H₂⁺ at a bond length of 10 in a spheroidal cavity, lowest πu state: bounding the mean inverse distance from a nucleus from both sides by a moment bootstrap

An electron moves around two fixed nuclei on the z axis: A, of charge 1, at z = −5, and B, of charge 1, at z = 5. Its distances are a from A and b from B. A hard wall confines it to a + b ≤ 30. E is the lowest level with angular momentum 1 about the z axis. In atomic units, without the constant Coulomb energy between A and B,
  H = −∇²/2 + V, with V = −1/a − 1/b.
Take it as known from a trial state that E ≤ −0.232435. The trial state's other means are not bounds, however. The task is to bound the mean inverse distance from a nucleus in the exact state, without a basis set.

The configurations are |a − b| ≤ 10 ≤ a + b ≤ 30. Let c = (a² + b² − 100)/(2ab), the cosine of the angle between the directions to A and B. The lowest state is unique and has no nodes beyond those that its symmetry forces, so it is χ times a function of a and b that is symmetric in a and b, where χ = x + iy. As ∇²χ = 0, ∇²(χf) = χΔf, where Δf = ∇²f + 2∇χ·∇f/χ. Then
  |∇a|² = 1, |∇b|² = 1, ∇a·∇b = c, Δa = 4/a, Δb = 4/b.
The quantity to bound is the mean of O = 1/(2a) + 1/(2b). In the trial state, which comes from a large variational calculation, this mean is about 0.177 (computed).

Let ψ be the lowest state, ⟨X⟩ the mean of X with weight |ψ|², and g = ∇ ln(ψ/χ). For any function f, ⟨f(H − E)⟩ = 0, which after integrating by parts reads
  ⟨f|g|²/2 + f(V − E) − Δf/4⟩ = 0.
For any vector field Y, integrating by parts gives
  ⟨Y·g + div Y/2⟩ = 0,
where div includes the weight |χ|², so that div(h∇v) = ∇h·∇v + hΔv. Here Y and ∇f must stay bounded near the charges, have no jumps, and grow at most like a power, so that no boundary term is left. The bootstrap keeps a few of these identities, forgets that they come from a wave function, and allows any probability distribution of the configuration and of g that satisfies them. The bound is the most extreme mean of any allowed distribution. An identity that this distribution already satisfies can't improve it alone. One that it violates may not either, if other distributions tie with it. To prove a bound, add the identities with multipliers, so that f and Y become sums. Completing the square in g gives
  ⟨f(V − E) − Δf/4 + div Y/2 − |Y|²/(2f)⟩ ≤ 0, provided that f ≥ 0.
As f ≥ 0, this stays true with E raised to −0.232435. Call the function in these brackets U. Then if O + U ≥ C everywhere, ⟨O⟩ ≥ C, and if O − U ≤ C everywhere, ⟨O⟩ ≤ C. “Proved” means that this was verified rigorously for all configurations by Bernstein subdivision. Proved bounds are rounded outwards. Limits are for ε → 0⁺, and a vanishing probability can still add to a mean that is large there. The distributions are rounded, so they meet even the kept identities only to within about 3% of their terms.

Each round scans a list of 16 simple identities for single additions, taking each f with its matching Y. It also looks for groups, by adding all the identities up to some degree and, if they gain, dropping the least useful in turn. It sets aside additions that gain too little, are numerically doubtful, or would bring more than 6 new identities or 14 in all. Of the rest it keeps the one with the largest estimate of ln(old gap/new gap)/(n + 1), even if another has a better bound. Here n is the number of identities added, and the gap is to the trial state's mean of O. Any other additions shown are picked afterwards, and only if their bounds are worse and don't nearly tie. The tests on the distributions also come afterwards, and play no part in the choice.

First the lower bound. Start with (1) and (2):
  (1) f = 1: ⟨|g|²⟩/2 − ⟨1/a⟩ − ⟨1/b⟩ − E = 0.
  (2) Y = ∇a + ∇b: ⟨∇a·g⟩ + ⟨∇b·g⟩ + 2⟨1/a⟩ + 2⟨1/b⟩ = 0.
With f = 0.68 and Y = 0.09∇a + 0.09∇b, ⟨O⟩ ≥ 0.134 is proved.
The allowed distribution with the smallest ⟨O⟩ is about this one (computed), which no wave function has:
  probability 1 at a = 20, b = 10 (at the wall, on the axis, on the side of B), with g = −0.132∇a − 0.132∇b
  probability 0.12ε at a = 10 + ε, b = ε (at B), with g = −0.132∇a − 0.132∇b

Round 1. Some of the candidate identities, tested on this distribution with E = −0.232435:
  (3) Y = a∇b + b∇a: ⟨b∇a·g⟩ + ⟨a∇b·g⟩ + 2⟨a/b⟩ + 2⟨b/a⟩ + ⟨c⟩ = 0.
    Here the left side is −2.64 − 5.28 + 6.40 + 1.00 + 1.00 ≈ 0.48.
  (4) f = a² + b²: ⟨(a² + b²)|g|²⟩/2 − 5 − ⟨a²/b⟩ − ⟨a⟩ − ⟨b²/a⟩ − ⟨b⟩ − E⟨a² + b²⟩ = 0.
    Here the left side is 17 − 5 − 52 − 20 − 5 − 10 + 116 ≈ 41.
  (5) Y = a²∇a + b²∇b: ⟨a²∇a·g⟩ + ⟨b²∇b·g⟩ + 3⟨a⟩ + 3⟨b⟩ = 0.
    Here the left side is −106 − 26 + 60 + 30 ≈ −42.
  (6) Y = a²∇b + b²∇a: ⟨b²∇a·g⟩ + ⟨a²∇b·g⟩ + 2⟨a²/b⟩ + 2⟨b²/a⟩ + ⟨ac⟩ + ⟨bc⟩ = 0.
    Here the left side is −26 − 106 + 104 + 10 + 20 + 10 ≈ 12.
  (7) Y = a∇a + b∇b: ⟨a∇a·g⟩ + ⟨b∇b·g⟩ + 5 = 0.
    Here the left side is −5.28 − 2.64 + 5.00 ≈ −2.92.
  (8) Y = a²b∇a + ab²∇b: ⟨a²b∇a·g⟩ + ⟨ab²∇b·g⟩ + 6⟨ab⟩ + ⟨a²c⟩/2 + ⟨b²c⟩/2 = 0.
    Here the left side is −1060 − 530 + 1200 + 200 + 50 ≈ −140.
Adding identities to those kept so far would give (computed):
  (3): ⟨O⟩ ≥ 0.135
  (6): ⟨O⟩ ≥ 0.135
  (4), (5) and (6): ⟨O⟩ ≥ 0.165
  (7): ⟨O⟩ ≥ 0.137
  (8): no gain (meaning under about 1% of what is left to gain)
Keep (4), (5) and (6). Leaving one of them out would give, for example (computed):
  (4) and (5) alone: ⟨O⟩ ≥ 0.138
With f = 1.29 + 0.0076a² + 0.0076b² and Y = (0.29 + 0.0002a² + 0.005b²)∇a + (0.29 + 0.005a² + 0.0002b²)∇b, ⟨O⟩ ≥ 0.1646 is proved.
The allowed distribution with the smallest ⟨O⟩ is about this one (computed), which no wave function has:
  probability 0.796 at a = 10.2, b = 4.1 (on the side of B), with g = −0.179∇a − 0.368∇b
  probability 0.16 at a = 6.1, b = 6.1 (in the midplane), with g = −0.261∇a − 0.261∇b
  probability 0.044 at a = 20, b = 10 (at the wall, on the axis, on the side of B), with g = −0.171∇a − 0.454∇b

Round 2. Some of the candidate identities, tested on this distribution with E = −0.232435:
  (9) Y = ab∇a + ab∇b: ⟨ab∇a·g⟩ + ⟨ab∇b·g⟩ + ⟨a(5 + c)⟩/2 + ⟨b(5 + c)⟩/2 = 0.
    Here the left side is −15.5 − 20.3 + 26.2 + 12.2 ≈ 2.6.
  (10) f = a + b: ⟨(a + b)|g|²⟩/2 − ⟨1/a⟩ − ⟨1/b⟩ − 2 − ⟨a/b⟩ − ⟨b/a⟩ − E⟨a + b⟩ = 0.
    Here the left side is 1.49 − 0.11 − 0.22 − 2.00 − 2.23 − 0.50 + 3.41 ≈ −0.16.
  (3) as above.
    Here the left side is −1.33 − 4.07 + 4.46 + 1.00 + 0.19 ≈ 0.25.
  (7) as above.
    Here the left side is −2.92 − 1.79 + 5.00 ≈ 0.29.
  (11) f = ab: ⟨ab|g|²⟩/2 − ⟨a/b⟩ − ⟨b/a⟩ − ⟨a⟩ − ⟨b⟩ − ⟨c⟩/2 − E⟨ab⟩ = 0.
    Here the left side is 5.3 − 2.2 − 0.5 − 10.0 − 4.7 − 0.09 + 11.2 ≈ −1.0.
Adding identities to those kept so far would give (computed):
  (3), (7) and (10): ⟨O⟩ ≥ 0.1672
  (3): ⟨O⟩ ≥ 0.1667
  (9) and (11): ⟨O⟩ ≥ 0.1683
  (7): ⟨O⟩ ≥ 0.1669
Keep (9) and (11). Leaving one of them out would give, for example (computed):
  (9) alone: ⟨O⟩ ≥ 0.1666
  (11) alone: ⟨O⟩ ≥ 0.1660
With f = 0.275 + 0.0106a² + 0.01ab + 0.0106b² and Y = (0.05 + 0.0004a² + 0.006ab + 0.0043b²)∇a + (0.05 + 0.0043a² + 0.006ab + 0.0004b²)∇b, ⟨O⟩ ≥ 0.1682 is proved.
The allowed distribution with the smallest ⟨O⟩ is about this one (computed), which no wave function has:
  probability 0.896 at a = 9.2, b = 4.3 (on the side of B), with g = −0.227∇a − 0.373∇b
  probability 0.054 at a = 12.6, b = 2.6 (on the axis, on the side of B), with g = −0.144∇a − 0.395∇b
  probability 0.045 at a = 15, b = 15 (at the wall, in the midplane), with g = −0.337∇a − 0.337∇b
  probability 0.005 at a = 20, b = 10 (at the wall, on the axis, on the side of B), with g = −0.243∇a − 0.397∇b

Round 3. Some of the candidate identities, tested on this distribution with E = −0.232435:
  (12) f = a³ + b³: ⟨(a³ + b³)|g|²⟩/2 − 9⟨a⟩/2 − 9⟨b⟩/2 − ⟨a³/b⟩ − ⟨a²⟩ − ⟨b³/a⟩ − ⟨b²⟩ − E⟨a³ + b³⟩ = 0.
    Here the left side is 162 − 44 − 21 − 218 − 97 − 18 − 28 + 285 ≈ 21.
  (13) Y = a³∇a + b³∇b: ⟨a³∇a·g⟩ + ⟨b³∇b·g⟩ + 7⟨a²⟩/2 + 7⟨b²⟩/2 = 0.
    Here the left side is −343 − 122 + 338 + 96 ≈ −31.
  (14) f = a²b + ab²: ⟨(a²b + ab²)|g|²⟩/2 − ⟨a²/b⟩ − 5⟨a⟩/2 − ⟨b²/a⟩ − 5⟨b⟩/2 − ⟨a²⟩ − 2⟨ab⟩ − ⟨ac⟩ − ⟨b²⟩ − ⟨bc⟩ − E⟨a²b + ab²⟩ = 0.
    Here the left side is 119 − 22 − 24 − 3 − 12 − 97 − 97 − 2 − 28 − 0.9 + 195 ≈ 28.
  (15) Y = a²b∇b + ab²∇a: ⟨ab²∇a·g⟩ + ⟨a²b∇b·g⟩ + 5⟨a²⟩/2 + 5⟨b²⟩/2 + 2⟨abc⟩ = 0.
    Here the left side is −137 − 240 + 241 + 69 + 24 ≈ −43.
  (8) as above.
    Here the left side is −195 − 158 + 290 + 11 + 5 ≈ −47.
  (3) as above.
    Here the left side is −1.44 − 3.98 + 4.47 + 0.95 + 0.13 ≈ 0.13.
  (10) as above.
    Here the left side is 1.62 − 0.10 − 0.23 − 2.00 − 2.23 − 0.48 + 3.35 ≈ −0.07.
  (7) as above.
    Here the left side is −2.83 − 1.98 + 5.00 ≈ 0.19.
Adding identities to those kept so far would give (computed):
  (8), (12), (13), (14) and (15): ⟨O⟩ ≥ 0.1716
  (3): ⟨O⟩ ≥ 0.1691
  (3), (7) and (10): ⟨O⟩ ≥ 0.1692
Keep (8), (12), (13), (14) and (15). Leaving one of them out would give, for example (computed):
  (8), (12), (13) and (14) alone: ⟨O⟩ ≥ 0.1709
  (12), (13), (14) and (15) alone: ⟨O⟩ ≥ 0.1694
With f = 0.338 − 0.00743a² + 0.055ab − 0.00743b² + 0.00045a³ − 0.0011a²b − 0.0011ab² + 0.00045b³ and Y = (0.043 − 0.0031a² + 0.017ab − 0.0005b² + 0.00025a³ − 0.0011a²b + 0.0004ab²)∇a + (0.043 − 0.0005a² + 0.017ab − 0.0031b² + 0.0004a²b − 0.0011ab² + 0.00025b³)∇b, ⟨O⟩ ≥ 0.1714 is proved.
One more round was tried, but did not end in a better proved bound.

Now the upper bound. Start with (1) and (2).
With f = 0.7 and Y = 0.6∇a + 0.6∇b, ⟨O⟩ ≤ 0.87 is proved.
The allowed distribution with the largest ⟨O⟩ is about this one (computed), which no wave function has:
  probability 1 at a = 20, b = 10 (at the wall, on the axis, on the side of B), with g = −0.857∇a − 0.857∇b
  probability 1.6ε at a = 10 + ε, b = ε (at B), with g = −0.857∇a − 0.857∇b

Round 1. Some of the candidate identities, tested on this distribution with E = −0.232435:
  (7) as above.
    Here the left side is −34.3 − 17.1 + 5.0 ≈ −46.4.
  (5) as above.
    Here the left side is −686 − 171 + 60 + 30 ≈ −767.
  (6) as above.
    Here the left side is −171 − 686 + 400 + 10 + 20 + 10 ≈ −417.
Adding identities to those kept so far would give (computed):
  (7): ⟨O⟩ ≤ 0.28
  (5): ⟨O⟩ ≤ 0.37
  (6): no gain
Keep (7). With f = 0.8 and Y = (0.8 − 0.07a)∇a + (0.8 − 0.07b)∇b, ⟨O⟩ ≤ 0.28 is proved.
The allowed distribution with the largest ⟨O⟩ is about this one (computed), which no wave function has:
  probability 0.99 at a = 10.5, b = 2.1 (on the side of B), with g = −0.081∇a − 0.816∇b
  probability 0.01 at a = 20, b = 10 (at the wall, on the axis, on the side of B), with g = 0.75∇a − 0.13∇b

Round 2. Some of the candidate identities, tested on this distribution with E = −0.232435:
  (5) as above.
    Here the left side is −36.0 − 3.1 + 31.8 + 6.5 ≈ −0.8.
  (3) as above.
    Here the left side is −0.67 − 8.64 + 9.94 + 0.41 + 0.34 ≈ 1.38.
Adding identities to those kept so far would give (computed):
  (5): no gain
  (3): ⟨O⟩ ≤ 0.221
Keep (3). With f = 2.04 and Y = (0.7 − 0.064a + 0.07b)∇a + (0.7 + 0.07a − 0.064b)∇b, ⟨O⟩ ≤ 0.221 is proved.
The allowed distribution with the largest ⟨O⟩ is about this one (computed), which no wave function has:
  probability 0.941 at a = 10.1, b = 2.8 (on the side of B), with g = −0.12∇a − 0.602∇b
  probability 0.059 at a = 18.5, b = 11.5 (at the wall, on the side of B), with g = −0.16∇a − 0.617∇b

Round 3. Some of the candidate identities, tested on this distribution with E = −0.232435:
  (4) as above.
    Here the left side is 28.9 − 5.0 − 36.0 − 10.6 − 1.2 − 3.3 + 30.5 ≈ 3.3.
  (5) as above.
    Here the left side is −35.8 − 10.5 + 31.8 + 9.9 ≈ −4.6.
  (11) as above.
    Here the left side is 9.0 − 3.5 − 0.3 − 10.6 − 3.3 − 0.1 + 9.1 ≈ 0.3.
  (9) as above.
    Here the left side is −14.8 − 26.1 + 27.8 + 8.8 ≈ −4.3.
  (6) as above.
    Here the left side is −7.1 − 75.1 + 72.1 + 2.3 + 2.6 + 1.1 ≈ −4.1.
  (10) as above.
    Here the left side is 2.95 − 0.10 − 0.34 − 2.00 − 3.49 − 0.30 + 3.23 ≈ −0.05.
Adding identities to those kept so far would give (computed):
  (4), (5), (9) and (11): ⟨O⟩ ≤ 0.187
  (6): ⟨O⟩ ≤ 0.219
  (10): ⟨O⟩ ≤ 0.219
  (9): ⟨O⟩ ≤ 0.219
Keep (4), (5), (9) and (11). Leaving one of them out would give, for example (computed):
  (4), (5) and (11) alone: ⟨O⟩ ≤ 0.208
  (4), (5) and (9) alone: ⟨O⟩ ≤ 0.218
With f = 3.49 + 0.013a² − 0.041ab + 0.013b² and Y = (0.959 − 0.113a + 0.1534b + 0.006a² − 0.013ab)∇a + (0.959 + 0.1534a − 0.113b − 0.013ab + 0.006b²)∇b, ⟨O⟩ ≤ 0.187 is proved.
The allowed distribution with the largest ⟨O⟩ is about this one (computed), which no wave function has:
  probability 0.576 at a = 9, b = 3 (on the side of B), with g = −0.151∇a − 0.479∇b
  probability 0.3 at a = 11.2, b = 7.6 (on the side of B), with g = −0.212∇a − 0.444∇b
  probability 0.12 at a = 12.7, b = 2.7 (on the axis, on the side of B), with g = −0.11∇a − 0.515∇b
  probability 0.004 at a = 15, b = 15 (at the wall, in the midplane), with g = 0.087∇a + 0.087∇b

Round 4. Some of the candidate identities, tested on this distribution with E = −0.232435:
  (14) as above.
    Here the left side is 114 − 28 − 25 − 2 − 11 − 105 − 92 − 2 − 24 − 1 + 176 ≈ 0.
  (15) as above.
    Here the left side is −91 − 250 + 261 + 61 + 29 ≈ 10.
  (8) as above.
    Here the left side is −162 − 132 + 277 + 15 + 5 ≈ 3.
  (10) as above.
    Here the left side is 2.08 − 0.10 − 0.28 − 2.00 − 2.74 − 0.43 + 3.37 ≈ −0.10.
  (6) as above.
    Here the left side is −8.2 − 53.6 + 55.5 + 4.5 + 2.3 + 1.2 ≈ 1.7.
Adding identities to those kept so far would give (computed):
  (8), (14) and (15): ⟨O⟩ ≤ 0.1818
  (10): ⟨O⟩ ≤ 0.1854
  (6): ⟨O⟩ ≤ 0.1849
Keep (8), (14) and (15). Leaving one of them out would give, for example (computed):
  (14) and (15) alone: ⟨O⟩ ≤ 0.1845
  (8) and (14) alone: ⟨O⟩ ≤ 0.1829
With f = 4.164 + 0.0095a² − 0.086ab + 0.0095b² + 0.0017a²b + 0.0017ab² and Y = (1.077 − 0.101a + 0.139b + 0.0044a² − 0.027ab + 0.0009a²b + 0.0002ab²)∇a + (1.077 + 0.139a − 0.101b − 0.027ab + 0.0044b² + 0.0002a²b + 0.0009ab²)∇b, ⟨O⟩ ≤ 0.182 is proved.

Together, 0.1714 ≤ ⟨O⟩ ≤ 0.182.